Slowest relaxation of a stirred mixture of 3 species

N particles react by
A + B ⇌ A + C, k = 1 forward, 3 back
2B ⇌ 2C, k = 1 forward, 9 back
at rates k·nn′/N, or k·n(n − 1)/N for like reactants. Bound the master equation's least nonzero decay rate Δ, over all compositions, as N → ∞.

All bounds are rounded outwards (lower ones down, upper ones up). The percentage width comes from the printed bounds.

Write dp/dt = −Hp/N. Detailed balance holds at A:B:C = 3:3:1, so H is similar to a sum of positive terms hᵢⱼ, one for each pair of particles. It conserves n(B) + n(C). Two particles: H = [[1,−3], [−1,3]] on AB,AC; H = [[2,−18], [−2,18]] on BB,CC; and H = 0 on any other pair. So a pair term has norm 20.

Upper bounds. The fractions obey a′ = 0, b′ = −ab + 3ac − 2b² + 18c², c′ = ab − 3ac + 2b² − 18c². Near an equilibrium, linear observables are eigenfunctions up to an error of order 1/√N, so each nonzero eigenvalue x of the linearized dynamics is at least Δ. Among the species present, its matrix is minus the Jacobian. For absent species it is instead minus the rate matrix of one such particle in that background, which counts as lost when a reaction leaves two of them. A search for equilibria with low x gave these examples. By composition A:B:C,
1:0:0 has [[0,0,0], [0,1,−3], [0,−1,3]], x²(x − 4) = 0, so Δ ≤ 4.
0:3:1 has [[0,0,0], [0,3,−9], [0,−3,9]], x²(x − 12) = 0, so Δ ≤ 12.
18:3:1 has [[0,0,0], [0,15,−45], [0,−15,45]]/11, x²(11x − 60) = 0, so Δ ≤ 60/11.
3:3:1 has [[0,0,0], [0,15,−45], [0,−15,45]]/7, x²(7x − 60) = 0, so Δ ≤ 60/7.
3:6:2 has [[0,0,0], [0,27,−81], [0,−27,81]]/11, x²(11x − 108) = 0, so Δ ≤ 108/11.

Lower bounds. H² sums products of pair terms that coincide (≥ 0), share one particle (T) or are disjoint (R ≥ 0). If T + tR ≥ κH for n particles and some fixed t, averaging over the n-subsets of N particles gives T + tR(n − 3)/(N − 3) ≥ κH(N − 2)/(n − 2). For large N the left side is at most H², so Δ ≥ κ/(n − 2). For n = 3, κ is the least generalized eigenvalue away from the zero mode. On the classes of connected states on which H acts, leaving out repeated spectra:
AAB,AAC: H = [[2,−6], [−2,6]], T = [[8,−24], [−8,24]], κ = 4
ABB,ABC,ACC: H = [[4,−3,−18], [−2,4,−6], [−2,−1,24]], T = [[10,6,−126], [4,12,−108], [−14,−18,234]], 5κ² − 56κ + 48 = 0, κ = (28 − 4√34)/5
BBC,CCC: H = [[2,−54], [−2,54]], T = [[72,−1944], [−72,1944]], κ = 36
So Δ ≥ 0.935.
For n = 4, t = 1, κ is the least generalized eigenvalue away from the zero mode. On the classes of connected states on which H acts:
AAAB,AAAC: H = [[3,−9], [−3,9]], T + R = [[24,−72], [−24,72]], κ = 8
AABB,AABC,AACC: H = [[6,−6,−18], [−4,8,−12], [−2,−2,30]], T + R = [[40,−24,−216], [−16,80,−336], [−24,−56,552]], 3κ² − 76κ + 352 = 0, κ = (38 − 2√97)/3
ABBB,ABBC,ABCC,ACCC: H = [[9,−3,−18,0], [−3,7,−6,−54], [−6,−2,25,−9], [0,−2,−1,63]], T + R = [[66,0,−234,324], [0,118,−60,−2646], [−78,−20,366,−648], [12,−98,−72,2970]], 45κ³ − 2924κ² + 39776κ − 102912 = 0, κ = 3.386
BBBB,BBCC,CCCC: H = [[12,−18,0], [−12,20,−108], [0,−2,108]], T + R = [[120,−216,1944], [−144,432,−11664], [24,−216,9720]], κ² − 100κ + 864 = 0, κ = 50 − 2√409
BBBC,BCCC: H = [[6,−54], [−6,54]], T + R = [[240,−2160], [−240,2160]], κ = 40
So Δ ≥ 1.69.

Lower bounds on Δ as n grows. Knabe's version uses only the n-particle gap ε and the pair term's norm, and the other columns are κ/(n − 2):
n | largest matrix | gap ε of H ≥ | Knabe (ε − 20)/(n − 2) | t = 0 | t = 1 | t = 100 | seconds
3 | 3 | 6.202 | none | 0.935 | 0.935 | 0.935 | 0.03
4 | 4 | 8.81 | none | 1.44 | 1.69 | 2.63 | 0.04
5 | 5 | 11.66 | none | 1.77 | 2.17 | 2.92 | 0.05
7 | 7 | 17.64 | none | 2.06 | 2.62 | 2.98 | 0.06
10 | 10 | 26.68 | 0.835 | 2.25 | 2.80 | 2.99 | 0.08
15 | 15 | 41.71 | 1.67 | 2.39 | 2.89 | 2.99 | 0.1
25 | 25 | 71.73 | 2.24 | 2.50 | 2.94 | 2.99 | 0.2

So 2.99 ≤ Δ ≤ 4, a width of 25% of the upper bound. A worst state (uncertified) at n = 25, t = 100 has mean composition 4:72:24%, against 100:0:0% for the best equilibrium above.